A quantum dot of 15 unit cubes in three layers

Layer 1:
· A B ·
· C D ·
E F G ·
· · · ·

Layer 2:
· · · ·
· H I ·
J K L M
· · N ·

Layer 3:
· · · ·
· · O ·
· · · ·
· · · ·

Layers are stacked along z, with x to the right and y up the page. Bound the lowest eigenvalue λ of the continuum −∇² in the union of A to O, with ψ = 0 on its surface. How is the kinetic energy shared between the directions?

Bounds, including the ranges in percent, are rounded outwards (lower ones down, upper ones up). Gaps and those ranges come from the printed bounds.

Enlarging the dot lowers λ, so the enclosing 4×4×3 box gives λ ≥ π²(1/16 + 1/16 + 1/9) ≥ 2.330. The ball of the same volume 15, with a radius just under 1.5300, lies lower too (Faber–Krahn), so λ ≥ π²/1.5300² ≥ 4.216. Along a wall-to-wall chord of length ℓ, the kinetic energy is at least π²/ℓ² per unit probability. Summed over the axis-parallel chords through a point, 1/ℓ² is 1/16 + 1/9 + 1/4 = 61/144 in L; 1/9 + 1/9 + 1/4 = 17/36 in D, F, G and I; 1/16 + 1/4 + 1/4 = 9/16 in K; 1/9 + 1/4 + 1/4 = 11/18 in C; 1/4 + 1/4 + 1/4 = 3/4 in H; 1/16 + 1/4 + 1 = 21/16 in J; and no less in A, B, E, M, N and O. So λ ≥ 61π²/144 ≥ 4.180.

A plane section, which costs at least its own lowest level (certified separately), can replace two of the chords. Each cube then pays for its section and for the chord normal to it.

normal | sections and their lower bounds | a cheapest cube | λ ≥
x | BDGILNO 4.29; ACFHK 4.69; EJ 12.33; M 19.73 | L: 4.29 + π²/16 | 4.90
y | EFGJKLM 3.49; CDHIO 4.69; AB 12.33; N 19.73 | F: 3.49 + π²/9 | 4.58
z | ABCDEFG 3.47; HIJKLMN 4.14; O 19.73 | D: 3.47 + π²/9 | 4.56

The inscribed 2×2×2 box CDFGHIKL gives λ ≤ 3π²/4 ≤ 7.403. A better trial state mixes the normalized ground states of four boxes, each extended by zero: u₁ on CDFGHIKL (2×2×2, level 7.403), u₂ on ABCDFG (2×3×1, level 13.44), u₃ on EFGJKL (3×1×2, level 13.44) and u₄ on DIO (1×1×3, level 20.84). Where they overlap, (∫uᵢuⱼ, ∫∇uᵢ·∇uⱼ) is (0.486, 2.94) for u₁u₂ and u₁u₃; (0.291, 1.77) for u₁u₄; (0.174, 0.812) for u₂u₃; (0.153, 0.718) for u₂u₄. These are rounded to the safe side, and ψ = 20u₁ + 2u₂ + 2u₃ + u₄ has ∫ψ² ≥ 500.404 and ∫|∇ψ|² ≤ 3640.128, so λ ≤ 7.275.

Hersch's method gives each shared face its own number p, and adds p∫ψ² over that face to the energy on one side and −p∫ψ² on the other, which changes nothing in total. Each cube then separates into intervals with these Robin coefficients at their ends (∞ at walls), and λ is at least the lowest cube's level. The table gives each interval's two coefficients and its ground state, with rounded constants and coordinates measured within the cube, and adds up the exact levels, each rounded down.

cube | x ends: ground state | y | z | level ≥
A | (∞, 0): sin(πx/2) | (−2.4, ∞): sinh(2.36(1−y)) | (∞, ∞): sin(πz) | 2.46 − 5.56 + 9.86 = 6.76
B | (0, ∞): cos(πx/2) | (−2.4, ∞): sinh(2.36(1−y)) | (∞, ∞): sin(πz) | 2.46 − 5.56 + 9.86 = 6.76
C | (∞, 0.1): sin(1.63x) | (−0.2, 2.4): sin(0.982(1−y) + 0.39) | (∞, 0.2): sin(1.69z) | 2.66 + 0.96 + 2.85 = 6.47
D | (−0.1, ∞): sin(1.50(1−x)) | (0, 2.4): cos(1.13y) | (∞, 0.2): sin(1.69z) | 2.26 + 1.27 + 2.85 = 6.38
E | (∞, −2.4): sinh(2.36x) | (∞, ∞): sin(πy) | (∞, 0): sin(πz/2) | −5.56 + 9.86 + 2.46 = 6.76
F | (2.4, −0.1): sin(1.06x + 0.42) | (∞, 0.2): sin(1.69y) | (∞, 0): sin(πz/2) | 1.12 + 2.85 + 2.46 = 6.43
G | (0.1, ∞): sin(1.63(1−x)) | (∞, 0): sin(πy/2) | (∞, −0.5): sin(1.17z) | 2.66 + 2.46 + 1.35 = 6.47
H | (∞, −0.1): sin(1.50x) | (−0.2, ∞): sin(1.43(1−y)) | (−0.2, ∞): sin(1.43(1−z)) | 2.26 + 2.05 + 2.05 = 6.36
I | (0.1, ∞): sin(1.63(1−x)) | (0.1, ∞): sin(1.63(1−y)) | (−0.2, 3.6): sin(1.09(1−z) + 0.30) | 2.66 + 2.66 + 1.19 = 6.51
J | (∞, −2.4): sinh(2.36x) | (∞, ∞): sin(πy) | (0, ∞): cos(πz/2) | −5.56 + 9.86 + 2.46 = 6.76
K | (2.4, −0.1): sin(1.06x + 0.42) | (∞, 0.2): sin(1.69y) | (0, ∞): cos(πz/2) | 1.12 + 2.85 + 2.46 = 6.43
L | (0.1, 3.6): sin(1.30(1−x) + 0.35) | (3.6, −0.1): sin(1.17y + 0.31) | (0.5, ∞): sin(1.84(1−z)) | 1.69 + 1.37 + 3.37 = 6.43
M | (−3.6, ∞): sinh(3.59(1−x)) | (∞, ∞): sin(πy) | (∞, ∞): sin(πz) | −12.93 + 9.86 + 9.86 = 6.79
N | (∞, ∞): sin(πx) | (∞, −3.6): sinh(3.59y) | (∞, ∞): sin(πz) | 9.86 − 12.93 + 9.86 = 6.79
O | (∞, ∞): sin(πx) | (∞, ∞): sin(πy) | (−3.6, ∞): sinh(3.59(1−z)) | 9.86 + 9.86 − 12.93 = 6.79

Hence λ ≥ 6.36, set by H, which beats the planes' 4.90. Subdividing tightens this. Each row below uses the optimal p on its grid for the lower bound, and Rayleigh–Ritz with piecewise triquadratic functions for the upper one. Graded parts grow as 1:3:5 from both ends.

parts per side | numbers p | functions | lower | upper | gap/upper | time
1 | 21 | 45 | 6.45 | 6.94 | 7.1% | 20 ms
2 equal | 264 | 619 | 6.57 | 6.84 | 3.9% | 60 ms
4 equal | 2496 | 6231 | 6.68 | 6.81 | 1.9% | 0.6 s
4 graded | 2496 | 6231 | 6.718 | 6.802 | 1.2% | 0.6 s
6 graded | 8856 | 22595 | 6.754 | 6.797 | 0.63% | 5.2 s

Let T be the ground state's kinetic energy along one axis. Multiplying that term by t is the same as dividing lengths along the axis by √t, and the new level is at most 6.797 + (t − 1)T.

axis | t | lower | upper | hence
x | 0.64 | 5.957 | 6.028 | T ≤ 2.34
x | 1.44 | 7.59 | 7.70 | T ≥ 1.80
y | 0.64 | 5.903 | 5.975 | T ≤ 2.49
y | 1.44 | 7.62 | 7.73 | T ≥ 1.87
z | 0.64 | 5.793 | 5.874 | T ≤ 2.79
z | 1.44 | 7.801 | 7.890 | T ≥ 2.28

With 6.754 ≤ λ ≤ 6.797, T is 26% to 35% of λ along x (the best trial state has 30.8%), 27% to 37% of λ along y (the best trial state has 32.2%) and 33% to 42% of λ along z (the best trial state has 37.0%).